The best shape of cluster for the Hubbard model on the two-leg ladder at n = 7/8

Spin-½ electrons move on an infinite one-dimensional lattice with sites A and B in each cell. Each cell's bonds, with the far end's cell offset in brackets, are of two types:
  α (legs): A–A(1), B–B(1), with t = 1
  β (rungs): A–B, with t = 1.5
Each site has three bonds.

  H = −Σ_bonds t T_ij + Σ_sites U d_i,

with T_ij = Σ_σ (c†_iσ c_jσ + h.c.), n_i = n_i↑ + n_i↓ and d_i = n_i↑ n_i↓. Here U = 16. There are n = 7/8 electrons per site, or 7/4 per cell, and e is the ground-state energy per site.

Which of these clusters of five sites gives the highest lower bound on e? Sites are named by position, so B1 is site B of cell 1.
  (a) A0 B0 A1 A2 A3
  (b) A0 A1 B1 A2 A3
  (c) A0 A1 B1 B2 B3
  (d) A0 B0 A1 A2 B2
  (e) A0 B0 A1 B1 A2

Bounds are rounded outwards (lower ones down, upper ones up). Gaps come from the printed numbers.

Averaging a ground state over the lattice's symmetries keeps its energy and gives equivalent terms equal means. All sites are equivalent. So if a cluster operator h has the same total coefficient, for each type of term, as one cell of H − μ Σ n_i, then 2e − 1.75μ = ⟨h⟩, which is at least the lowest level λ of h over all sectors of particle number and Sᶻ. Each bound has its own best μ, and a cluster's means refer to a mixture of the lowest states of h with the right density. A cell has two α bonds and one β bond, so with the sites numbered as listed, equal weights are:
cluster | bonds | shape | weight of a bond (α, β) | of a site
(a) | α 13 34 45, β 12 | path | 2/3, 1 | 2/5
(b) | α 12 24 45, β 23 | tree | 2/3, 1 | 2/5
(c) | α 12 34 45, β 23 | path | 2/3, 1 | 2/5
(d) | α 13 34, β 12 45 | path | 1, 1/2 | 2/5
(e) | α 13 24 35, β 12 34 | 4-ring, one dangling site | 2/3, 1/2 | 2/5

Upper bounds come from trial states. Uncorrelated sites, filled at random so as to minimize just the on-site terms, have energy 0. A Hartree–Fock state in a quadrupled cell (local spins up to 0.48, a net spin of 0.19 per site, densities that differ by up to 0.24 on equivalent sites) gives e ≤ −0.4644. Matrix-product states of bond dimension 16, 40 and 100 give e ≤ −0.5997, −0.6087 and −0.6111. A gap is the distance from a lower bound to −0.6111, relative to the energy 0.6111 gained over the uncorrelated sites.

Each bound is at its best μ. N lists the particle numbers in one optimal mixture, with uncertified probabilities.
cluster | equal weights | optimized weights | gap | N | seconds
(a) | −1.1306 | −0.9914 | 62% | 4 (0.625), 5 (0.375) | 0.1
(b) | −1.0856 | −0.8666 | 42% | 4 (0.625), 5 (0.375) | 0.3
(c) | −1.1026 | −0.9502 | 55% | 4 (0.625), 5 (0.375) | 0.2
(d) | −1.0109 | −0.9576 | 57% | 4 (0.625), 5 (0.375) | 0.1
(e) | −0.7775 | −0.7256 | 19% | 4 (0.625), 5 (0.375) | 0.2

Cluster (e) is best either way. Here a cluster with more bonds always gives the better optimized bound. Reweighting helps (b) most, by 0.2190.

The weights of (a), at μ = 2.54, round to
  h = −1.35 T_13 − 0.52 T_34 − 0.13 T_45 − 1.5 T_12 + 13.24 d_1 + 7.92 d_2 + 7.7 d_3 + 2.73 d_4 + 0.41 d_5 − 1.96 n_1 − 1.01 n_2 − 1.49 n_3 − 0.49 n_4 − 0.13 n_5.
With 0, 1, 2, … electrons the lowest levels are about 0.00, −3.67, −5.64, −6.24, −6.429, −6.426, −6.13, −3.75, 2.18, 9.81, 21.84. The proved minimum gives e ≥ [−6.4288 + 2.54 × 1.75]/2 = −0.9919. A separate certificate, not shown, has less rounded coefficients, and its own minimum over all particle numbers gives −0.9914.

The weights of (b), at μ = 2.45, round to
  h = −0.94 T_12 − 0.98 T_24 − 0.08 T_45 − 1.5 T_23 + 3.2 d_1 + 16.37 d_2 + 8.36 d_3 + 3.73 d_4 + 0.34 d_5 − 0.47 n_1 − 2.75 n_2 − 1.05 n_3 − 0.59 n_4 − 0.04 n_5.
The levels are about 0.00, −4.03, −5.58, −5.97, −6.022, −6.021, −5.70, −2.96, 0.35, 8.08, 22.20. The proved minimum gives e ≥ [−6.0216 + 2.45 × 1.75]/2 ≥ −0.8671. A separate certificate with less rounded coefficients gives −0.8666.

For (e), at μ = 2.13, h is the sum over rows of the coefficient times the average of the operators.
operators | equal share | mean at equal shares (uncertified) | optimized coefficient, rounded
T_ij on α bonds, total −2:
  T_13 | 1/3 | 0.36 | −0.86
  T_24 | 1/3 | 0.46 | −0.64
  T_35 | 1/3 | 0.66 | −0.5
T_ij on β bonds, total −1.5:
  T_12 | 1/2 | 0.79 | −0.64
  T_34 | 1/2 | 0.83 | −0.86
d_i, total 32:
  d_1 | 1/5 | 0.02 | 6.86
  d_2 | 1/5 | 0.02 | 5.84
  d_3 | 1/5 | 0.03 | 10.14
  d_4 | 1/5 | 0.02 | 6.82
  d_5 | 1/5 | 0.01 | 2.34
n_i, total −4.26:
  n_1 | 1/5 | 0.91 | −0.87
  n_2 | 1/5 | 0.90 | −0.63
  n_3 | 1/5 | 0.83 | −1.55
  n_4 | 1/5 | 0.81 | −0.86
  n_5 | 1/5 | 0.92 | −0.35
The levels are about 0.00, −2.69, −4.48, −5.02, −5.179, −5.179, −3.15, 1.86, 7.46, 14.35, 23.48. The proved minimum gives e ≥ [−5.1794 + 2.13 × 1.75]/2 ≥ −0.7260. A separate certificate with less rounded coefficients gives −0.7256. Equal weights let ⟨T_35⟩ exceed ⟨T_13⟩ by 0.30, and the optimum brings both to about 0.59.

The gap 0.1145 of (e) splits among the terms of H by the difference of their uncertified means:
term | coefficient per site | mean in the bound | in the best trial state | part of the gap
T_ij on α bonds | −1 | 0.5890 | 0.3024 | 0.287
T_ij on β bonds | −0.75 | 0.5763 | 0.7289 | −0.114
d_i | 16 | 0.0185 | 0.0149 | −0.058

Two shapes can share H, each adding its own λ. Pairing (e) with (a), (b), (c) or (d) gains nothing at this precision.

Result: −0.7256 ≤ e ≤ −0.6111, a gap of 19%. The lower bound comes from the separate certificate for cluster (e). The best mean-field energy found, −0.4644, is too high by 0.1467 to 0.2612.

With U tripled, the optimized bounds become (a) −0.6394, (b) −0.5939, (c) −0.6239, (d) −0.6250 and (e) −0.5225, so the lead is unchanged.